An electron in a disc with a magnetic field and a flux line: local-energy bounds

In effective atomic units, H = ½(−i∇ + A)² acts in the 2D continuum region r < 5, with ψ = 0 at r = 5. The vector potential A_φ = 0.05r + 0.5/r describes a uniform field B = 0.1 and a line of 0.5 flux quanta at the centre. States go as e^(imφ). The wave function is regular at r = 0. Bound E, the lowest level with m = −2, from both sides. Levels are counted within that sector.

Bounds, including intermediate ones, are rounded outwards (lower ones down, upper ones up). Gaps and shortfalls come from the printed numbers.

Here ½(m/r + A_φ)² = 1.125/r² − 0.075 + 0.00125r², so the kinetic energy has angular momentum 3/2. Since −0.075 + 0.00125r² ≥ −0.075, and the lowest level without it is at least 0.4038, E ≥ 0.3288.

Put r = 5x and write the radial function as r^(3/2) f(x). On 0 < x < 1,
  Hf = [−16x f″ − 64f′ − (60x − 25x³)f]/(800x).
The boundary condition is f(1) = 0. If f > 0 inside, E lies between the extremes of the local energy e = Hf/f (Barta). For e to stay finite, f needs f′(0) = 0 and f″(1) = −4f′(1).

For f = a₀ + a₁x + a₂x² + a₃x³ that means a₁ = 0, a₀ + a₁ + a₂ + a₃ = 0 and 2a₁ + 5a₂ + 9a₃ = 0, so f = 4 − 9x² + 5x³ = (1 − x)(4 + 4x − 5x²). Then e = (240 − 48x + 80x² + 20x³ − 25x⁴)/(640 + 640x − 800x²), which is least near x = 0.37 and greatest at x = 1, so 0.304 ≤ E ≤ 0.55625.

Degree 5 allows:
  f = (1 − x)(3 + 3x − 3x² − 3x³ + 2x⁴) = 3 − 6x² + 5x⁴ − 2x⁵,
  f′ = −12x + 20x³ − 10x⁴,
  f″ = −12 + 60x² − 40x³,
  800x·Hf = 780x − 1805x³ + 1280x⁴ − 450x⁵ + 120x⁶ + 125x⁷ − 50x⁸,
  e = (156 + 156x − 205x² + 51x³ − 39x⁴ − 15x⁵ + 10x⁶)/(480 + 480x − 480x² − 480x³ + 320x⁴).
Expand both polynomials in x^j(1 − x)^(6 − j):
j | numerator | denominator | ratio
0 | 156 | 480 | 0.3250
1 | 1092 | 3360 | 0.3250
2 | 2915 | 9120 | 0.3196
3 | 3911 | 12000 | 0.3259
4 | 2784 | 8000 | 0.3480
5 | 956 | 2560 | 0.3734
6 | 114 | 320 | 0.3563
The denominators are positive, so f has no other zero and e is a weighted mean of the ratios. Rows 2 and 5, rounded outwards, prove 0.3196 ≤ E ≤ 0.3735. Subdivision sharpens that to 0.3240 ≤ E ≤ 0.3613, with e least near x = 0.19.

Degree 9 does better:
  f = (1 − x)(168 + 168x − 181x² − 181x³ + 85x⁴ + 97x⁵ − 42x⁶ − 16x⁷ + 8x⁸) = 168 − 349x² + 266x⁴ + 12x⁵ − 139x⁶ + 26x⁷ + 24x⁸ − 8x⁹,
  f′ = −698x + 1064x³ + 60x⁴ − 834x⁵ + 182x⁶ + 192x⁷ − 72x⁸,
  f″ = −698 + 3192x² + 240x³ − 4170x⁴ + 1092x⁵ + 1344x⁶ − 576x⁷,
  800x·Hf = 45760x − 94028x³ − 7680x⁴ + 95411x⁵ − 29840x⁶ − 18802x⁷ + 12564x⁸ − 4915x⁹ + 1130x¹⁰ + 600x¹¹ − 200x¹²,
  e = (45760 + 45760x − 48268x² − 55948x³ + 39463x⁴ + 9623x⁵ − 9179x⁶ + 3385x⁷ − 1530x⁸ − 400x⁹ + 200x¹⁰)/(134400 + 134400x − 144800x² − 144800x³ + 68000x⁴ + 77600x⁵ − 33600x⁶ − 12800x⁷ + 6400x⁸).
Expand both polynomials in x^j(1 − x)^(10 − j):
j | numerator | denominator | ratio
0 | 45760 | 134400 | 0.340476
1 | 503360 | 1478400 | 0.340476
2 | 2422772 | 7112800 | 0.340621
3 | 6696468 | 19663200 | 0.340558
4 | 11749763 | 34513600 | 0.340439
5 | 13665765 | 40139200 | 0.340459
6 | 10669301 | 31328800 | 0.340559
7 | 5526011 | 16229600 | 0.340490
8 | 1821874 | 5353600 | 0.340308
9 | 346532 | 1017600 | 0.340539
10 | 28866 | 84800 | 0.340401
Rows 8 and 2, rounded outwards, prove 0.340308 ≤ E ≤ 0.340622. Subdivision sharpens that to 0.340400 ≤ E ≤ 0.340536, with e least at x = 1.

The next level in the sector is Δ ≈ 0.789 higher. Polynomials fitted to flatten e about a numerical solution's energy, checked exactly, give:
degree | lower | upper | gap/Δ | seconds
5 | 0.331 | 0.350 | 0.024 | 0.007
7 | 0.34013 | 0.34083 | 8.9e-4 | 0.009
9 | 0.340473 | 0.340489 | 2.0e-5 | 0.01
11 | 0.34048081 | 0.34048106 | 3.2e-7 | 0.02

At E ≈ 0.3405 the eigenfunction's series begins 1 − 2.08x² + 1.60x⁴, and f/168 begins 1 − 2.08x² + 1.58x⁴ + 0.0714x⁵. The printed f of degree 9 has ⟨r⟩ ≈ 2.947, against 2.947 for the eigenfunction (both uncertified). Its bounds are 1.7e-4 Δ apart, while its mean energy agrees with E to 1e-8 Δ. The comparison bound falls short of the best upper bound by 0.015 Δ (potential's minimum).

The sector's lowest level of H + gr² is concave in g, with slope ⟨r²⟩. Local-energy bounds put it above 0.349756 at g = 0.001, above 0.331154 at g = −0.001 and below 0.340481 at g = 0. The two chords give 9.275 ≤ ⟨r²⟩ ≤ 9.327.